He₂³⁺ at a bond length of 2.5 in a trap, lowest σu state: finding a lower bound with a short, complete proof

An electron moves around two fixed nuclei on the z axis: A, of charge 2, at z = −1.25, and B, of charge 2, at z = 1.25. Its distances are a from A, b from B and r from the origin. A harmonic trap of frequency 1 is centred on the origin. E is the lowest level with angular momentum 0 about the z axis that is odd in z. In atomic units, without the constant Coulomb energy between A and B,
  H = −∇²/2 + V, with V = −2/a − 2/b + r²/2.
A large variational calculation gives a computed E, which guides the searches but is not used in the proofs. The task is to prove a lower bound without a basis set, and to find an upper bound.

Use the prolate spheroidal coordinates λ = 2(a + b)/5 and μ = 2(a − b)/5, and let p = λ² − μ², so that λ ≥ 1, −1 ≤ μ ≤ 1 and V = 25(−1 + λ² + μ²)/32 − 16λ/(5p). The lowest state is unique and has no nodes beyond those that its symmetry forces, so it is χ times a function of λ and μ that is even in μ, where χ = z. As ∇²χ = 0, ∇²(χf) = χΔf, where Δf = ∇²f + 2∇χ·∇f/χ. Then
  |∇λ|² = 16(λ² − 1)/(25p), |∇μ|² = 16(1 − μ²)/(25p), ∇λ·∇μ = 0, Δλ = 64λ/(25p) − 32/(25λp), Δμ = 32/(25μp) − 64μ/(25p).

The local energy of φ = χ exp(−S) is
  W = Hφ/φ = V + ΔS/2 − |∇S|²/2.
For any state ψ of this form, integration by parts gives ⟨ψ|H − W|ψ⟩ = ∫|∇ψ − ψ∇φ/φ|²/2 ≥ 0, so E ≥ inf W (Barta's inequality). Here S must be finite inside the region. It may have cusps, but no kink across a surface, which would add a delta function to W. To be checked by hand, the proof must be short, so allow at most 20 terms in the numerator of W minus a constant, as one fraction in λ and μ. Limits are for ε → 0⁺. Proved bounds are rounded outwards.

A beam search adds simple terms to S one at a time, within that limit, with constants sized from the variational calculation. At each step it keeps up to three forms of S, judged by their gap to the computed E and the length of the numerator, and in all it tries about 100. The steps below retrace the start of the winning form, and show in hindsight that all but the last fall short of the final bound. Each new term is compared with others that are picked afterwards, from those that do clearly worse, or from the best few of those that are too long for the search.

Start with S = αλ, for which
  W = −16α/(25λp) − 8α²(λ² − 1)/(25p) + 25(−1 + λ² + μ²)/32 + 16(2α − 5)λ/(25p).
A search over simple configurations finds one that bounds inf W from above.
  At λ = 1.2, μ = 1 (on the axis, 0.25 from B), W is W₁ = −8α²/25 + 376α/165 − 669/88.
So inf W ≤ W₁ = −30887/8712 − 2(66α − 235)²/27225. Whatever the coefficients, that is at most −3.5.

Some candidates for a term βf, with all the coefficients optimized (computed):
  f | terms in the numerator | best β | inf W
  ln(3 + λ + μ) + ln(3 + λ − μ) | 27 | 11 | −2.13
  μ²/(3 + λ) | 21 | −2.4 | −1.94
  μ² | 7 | −0.59 | −1.87
  μ²/λ² | 13 | −0.78 | −2.74
  1/λ² | 11 | no gain (meaning under about 1% of what is left to gain)
Another candidate within the limit, ln(3 + μ) + ln(3 − μ), does better at this step. But the winning form has f = μ², for which Δf = 32(3 − 5μ²)/(25p), so that S = αλ + βμ² and
  W = −16α/(25λp) + 16β(1 − μ²)/(25p) + 32β/(25p) − 8α²(λ² − 1)/(25p) + 25(−1 + λ² + μ²)/32 + 16(2α − 5)λ/(25p) − 64βμ²/(25p) − 32β²μ²(1 − μ²)/(25p).
A search over simple configurations finds a few that bound inf W from above.
  At λ = 1.2, μ = 1 (on the axis, 0.25 from B), W is W₁ = −8α²/25 + 376α/165 − 32β/11 − 669/88.
  At λ = 1.2, μ = 0 (in the midplane), W is W₂ = −22α²/225 + 94α/135 + 4β/3 − 223/96.
So inf W ≤ 11W₁/35 + 24W₂/35 = −88α²/525 + 376α/315 − 223/56 = −30887/16632 − 2(66α − 235)²/51975. Whatever the coefficients, that is at most −1.85.

Some candidates for a term γf, with all the coefficients optimized (computed):
  f | terms in the numerator | best γ | inf W
  1/(3 + μ) + 1/(3 − μ) | 27 | −4.1 | −1.803
  λ/(3 + λ) | 20 | −4.2 | −1.836
  ln(3 + λ) | 14 | −6.5 | −1.834
  μ⁴ | 9 | −0.040 | −1.800
  λ² | 8 | 0.19 | −1.829
The winning form has f = μ⁴, for which Δf = 64(5μ² − 7μ⁴)/(25p), so that S = αλ + βμ² + γμ⁴ and
  W = −16α/(25λp) + 16β(1 − μ²)/(25p) + 32β/(25p) − 8α²(λ² − 1)/(25p) + 25(−1 + λ² + μ²)/32 + 16(2α − 5)λ/(25p) + 96γμ²(1 − μ²)/(25p) + 64(γ − β)μ²/(25p) − 128γμ⁴/(25p) − 8(1 − μ²)(2βμ + 4γμ³)²/(25p).
A search over simple configurations finds a few that bound inf W from above.
  At λ = 1.1, μ = 0.75 (0.44 from B), W is W₁ = −96α²/925 − 18β²/37 − 81βγ/74 − 729γ²/1184 + 18176α/14245 + 48β/259 + 306γ/259 − 640865/132608.
  At λ = 1.2, μ = 2/3 (0.67 from B), W is W₂ = −99α²/700 − 20β²/63 − 320βγ/567 − 1280γ²/5103 + 141α/140 + β/2 + 68γ/63 − 6383/2016.
  At λ = 1.2, μ = 1 (on the axis, 0.25 from B), W is W₃ = −8α²/25 + 376α/165 − 32β/11 − 64γ/11 − 669/88.
So inf W ≤ 4W₁/15 + 8W₂/15 + W₃/5 = −1082α²/6475 − 10456β²/34965 − 186574βγ/314685 − 6751127γ²/22657320 + 94954α/71225 − 11356β/42735 − 104968γ/384615 − 221430899/49230720, which is concave. Whatever the coefficients, that is at most −1.774.

Some candidates for a term δf, with all the coefficients optimized (computed):
  f | terms in the numerator | best δ | inf W
  λ² | 10 | 0.21 | −1.749
  μ²/λ | 15 | 0.056 | −1.794
  μ²/λ² | 17 | 0.027 | −1.792
  μ²/(1 + μ²) | 29 | 0.042 | −1.796
  λμ⁴ | 17 | no gain
The winning form has f = λ², for which Δf = 32(5λ² − 3)/(25p), so that S = αλ + βμ² + γμ⁴ + δλ².
The winning form has one more term, 1/λ, which raises inf W to about −1.7166 (computed). But no short proof is found beyond this step, so stop here.
This step's optimum has α ≈ 3.39, β ≈ −0.515, γ ≈ −0.0425 and δ ≈ 0.209. To leave room to round the coefficients, aim for E ≥ −1.753. No short proof of that is found, nor of E ≥ −1.76, so settle for E ≥ −1.772.

Round the coefficients to fractions one at a time, optimizing the rest again. Repeat with larger denominators, and keep the shortest proof found. With S = 3.425λ − 0.5μ² − 0.05μ⁴ + 0.2λ²,
  p(V + 1.772) = −3.2λ + 0.99075λ² + 0.78125λ⁴ − 0.99075μ² − 0.78125μ⁴
  pΔS/2 = −2.192/λ − 0.384 + 4.384λ + 0.64λ² − 0.96 + 1.28μ² + 0.448μ⁴
  p|∇S|²/2 = 0.32(3.425 + 0.4λ)²(λ² − 1) + 0.32(1 − μ²)(−μ − 0.2μ³)²
The variables separate, as p(W + 1.772) = F + G with
  F = −2.192/λ + 3.3698 + 2.0608λ − 2.07185λ² − 0.8768λ³ + 0.73005λ⁴
  G = −0.96 − 0.03075μ² − 0.14125μ⁴ + 0.1152μ⁶ + 0.0128μ⁸
Numerically, F is lowest near λ = 1.33, at 1.0192, and G near μ = 0.91, at −1.0109. As p > 0, it is enough to prove F ≥ 1.015 and G ≥ −1.015.
Clearing the denominators of F,
  N = 20000λ(F − 1.015) = −43840 + 47096λ + 41216λ² − 41437λ³ − 17536λ⁴ + 14601λ⁵
Put λ = 1 + v, with v ≥ 0. Then
  N = 100 + 8078v − 42301v² + 34429v³ + 55469v⁴ + 14601v⁵
Rounding each coefficient down gives N ≥ 10Q, where
  Q = 10 + 807v − 4240v² + 3440v³ + 5540v⁴ + 1460v⁵
    Its terms come closest to cancelling near v = 0.34, so try simple squares, including some that are small there, and choose among them by linear programming:
    = (1 − 3v)²(7 + 840v + 720v² + 160v³) + 3 + 9v + 17v² + 40v³ + 20v⁴ + 20v⁵
Clearing the denominators of G,
  M = 20000(1.015 + G) = 1100 − 615μ² − 2825μ⁴ + 2304μ⁶ + 256μ⁸
Using the symmetry, put μ = 1 − v, with 0 ≤ v ≤ 1. Then
  M = 220 − 3342v + 24163v² − 49116v³ + 49655v⁴ − 28160v⁵ + 9472v⁶ − 2048v⁷ + 256v⁸
Rounding each coefficient down gives M ≥ 2R, where
  R = 110 − 1675v + 12050v² − 24600v³ + 24800v⁴ − 14100v⁵ + 4735v⁶ − 1025v⁷ + 128v⁸
    = 110(1 − 8v + 7v²)² + 3v²(1 − v³)(167 + 43v³) + v(1 − v)⁴(60 + 3190v + 257v³) + 25v + 19v² + 120v³ + 253v⁴ + 3v⁶ + 3v⁷
In the final forms, every term is a product of squares and of factors that are nonnegative in the allowed ranges, so W ≥ −1.772 everywhere, and E ≥ −1.772.

For an upper bound, try ψ = χP exp(−S), with S = αλ and P a polynomial. With the parameters optimized (computed), a constant polynomial gives −1.6173.
For one more term in it, eight candidates are tried. The best, and a few of those that do clearly worse, would give:
  λ²μ²: −1.6956
  μ²: −1.7030
  (1 − μ²)(λ² − 1): −1.6352
  λ³: −1.6217
  λ: −1.6213
Keep μ².
The other seven are tried for the next term, and are listed in the same way:
  (1 − μ²)(λ² − 1): −1.7031
  μ⁴: −1.7049
  λ²μ²: −1.7043
  λ³: −1.7066
Keep λ³.

Take S = 11λ/3 and P = 14 + 10μ² − λ³. By the variational principle E ≤ ⟨WP² + |∇P|²/2⟩/⟨P²⟩, where ⟨X⟩ is the mean of X with weight |χ|² exp(−2S). Here
  W = V + ΔS/2 − |∇S|²/2 = −176/(75λp) + 968/(225p) − 25/32 + 112λ/(75p) − 968λ²/(225p) + 25λ²/32 + 25μ²/32
  P² = 196 + 280μ² − 28λ³ + 100μ⁴ − 20λ³μ² + λ⁶
  |∇P|²/2 = 8(400(μ² − μ⁴) − 9λ⁴ + 9λ⁶)/(25p)
The volume element times |χ|² is proportional to λ²μ²(λ² − μ²), with μ from 0 to 1 and λ from 1 to ∞. Every integrand is then a polynomial times exp(−kλ), and the integrals Aₙ of λⁿ exp(−kλ) obey Aₙ = A₀ + nAₙ₋₁/k.
With the exact means, ⟨P²⟩ ≈ 293.958 and ⟨WP² + |∇P|²/2⟩ ≈ −501.480, which proves E ≤ −1.7059.

Together, −1.772 ≤ E ≤ −1.7059, a window of 0.0661.